Sum-rule bounds on the polarizability of HSLi

HSLi lies in the yz plane, with z pointing from S to Li and H on the +y side. It has S–H = 1.36 Å, S–Li = 2.14 Å and ∠HSLi = 94°. Ĥ is the Coulomb Hamiltonian of 8 electrons (12 more are frozen) in 8 orbitals: 6a′² 7a′² 8a′² 2a″² of Hartree–Fock (RHF) in aug-cc-pVDZ, and the 4 virtual combinations spanning their coupled response to an electric field along y. Its rounded integrals define a finite-basis problem, not the continuum one. Energies are in Eh, with totals counted from E(RHF) = −405.607 Eh. The Fock levels are 6a′ −0.861 (74% on S), 7a′ −0.461 (66% on S), 8a′ −0.334 (95% on S), 2a″ −0.304 (93% on S), v₁ 0.152, v₂ 0.168, v₃ 0.271 and v₄ 0.435. Percentages are uncertified weights of orbitals on atoms and, below, of vectors in excitations i → a of the RHF determinant (only the largest are listed).

ψ is the lowest of 924 ¹A′ states (in Cs). An excited state n, at ω above it, has strength s = |⟨n|Y|ψ⟩|², where Y sums the electrons' coordinates. Bound α_yy = 2Σs/ω in atomic units, from the sums m_k = Σsωᵏ, which are expectation values in ψ, and a sharp floor under ω. Bounds are rounded outwards. Widths are taken from the printed bounds; other table entries, intermediate steps and diagnostics use unrounded values.

Y takes ψ into 923 excited ¹A′ states, as 36% 7a′ → v₂, 24% 2a″ → v₃ and 14% 8a′ → v₁. The lowest (63% 8a′ → v₂) has ω ≥ Δ = 0.238. Both ψ and Δ come from an untimed diagonalization, and are then verified. The sums are m₀ = 6.77127, m₁ = 2.78114, m₂ = 1.18191 and m₃ = 0.541525. Putting every ω at Δ gives Unsöld's α_yy ≤ 2m₀/Δ = 13.543/0.238 ≈ 57.0. The mean is a₁ = m₁/m₀ = 0.41073, so by convexity α_yy ≥ 13.543/0.41073 ≈ 32.9. With the variance b₁² = m₂/m₀ − a₁² ≈ 0.00585, the worst case is a 2×2 matrix with elements a₁, b₁ and a* that has one level at Δ. That needs a* = 0.238 + 0.00585/(0.41073 − 0.238) ≈ 0.2719, so α_yy ≤ 13.543/(0.41073 − 0.00585/0.2719) ≈ 34.8. From m₃ the true element is a₂ ≈ 1.005, and 13.543/(0.41073 − 0.00585/1.005) ≈ 33.44 is a lower bound again. In general the sums through m_2k fix k Lanczos steps, and α_yy = 2m₀/(a₁ − b₁²/(a₂ − b₂²/…)). As the derivatives of 1/ω alternate in sign, this is too low when cut off after a_k (Gauss), and too high when closed by the a* that puts a pole at Δ (Radau):
k | a_k | b_k | a* | α_yy ≥ | ≤ | width/middle
1 | 0.4107 | 0.07650 | 0.2719 | 32.9 | 34.8 | 5.6%
2 | 1.005 | 0.5826 | 0.7014 | 33.44 | 33.91 | 1.4%
3 | 1.351 | 0.7251 | 1.047 | 33.60 | 33.77 | 0.50%
4 | 1.594 | 0.6998 | 1.134 | 33.686 | 33.740 | 0.16%
5 | 2.098 | 0.7882 | 0.8821 | 33.708 | 33.725 | 0.050%
6 | 1.905 | 0.9779 | 1.173 | 33.7135 | 33.7198 | 0.019%

The 6 steps take 11 ms. At k = 2, Gauss puts the rounded strengths 6.664 at 0.401 and 0.107 at 1.014, and Radau 0.478 at 0.238, 6.270 at 0.420 and 0.023 at 1.458. The uncertified spectrum's main lines are 0.471 at 0.273 (59% 8a′ → v₁), 5.56 at 0.408 (58% 7a′ → v₂) and 0.563 at 0.477 (86% 8a′ → v₄). Radau's pole at Δ gives 12% of its bound, but the real level only 0.012% of α_yy. The upper side has 41% of the unrounded slack. The oscillator strengths sum to 2m₁ = 5.56, against 8 active electrons.

For comparison, coupled Hartree–Fock with all electrons and all of aug-cc-pVDZ gives α_yy = 32.3 (uncertified). At a frequency ν < 0.238, 2/ω becomes 1/(ω − ν) + 1/(ω + ν). At k = 6, the ν² coefficient of α_yy lies in [222.9, 224.3], and α_yy(ν) in:
ν | k = 1 | k = 2 | k = 6
0.071 | [33.9, 36.4] | [34.52, 35.18] | [34.880, 34.897]
0.14 | [37.3, 42.6] | [38.0, 39.8] | [38.84, 38.95]
0.21 | [44.6, 75.0] | [46.0, 58.0] | [48.8, 51.2]

Changing S–H from 1.36 Å, with new orbitals:
S–H | Δ | m₀ | a₁ | b₁ | α_yy at k = 1 | at k = 6
1.20 Å | 0.266 | 6.292 | 0.4283 | 0.0877 | [29.3, 31.2] | [30.3458, 30.3509]
1.60 Å | 0.192 | 7.531 | 0.3796 | 0.0840 | [39.6, 43.2] | [40.6421, 40.6513]
1.80 Å | 0.159 | 8.096 | 0.3523 | 0.102 | [45.9, 53.5] | [47.871, 47.887]
2.20 Å | 0.111 | 8.773 | 0.3070 | 0.135 | [57.1, 80.8] | [62.922, 62.995]

So α_yy rises at each step from 1.20 Å to 2.20 Å.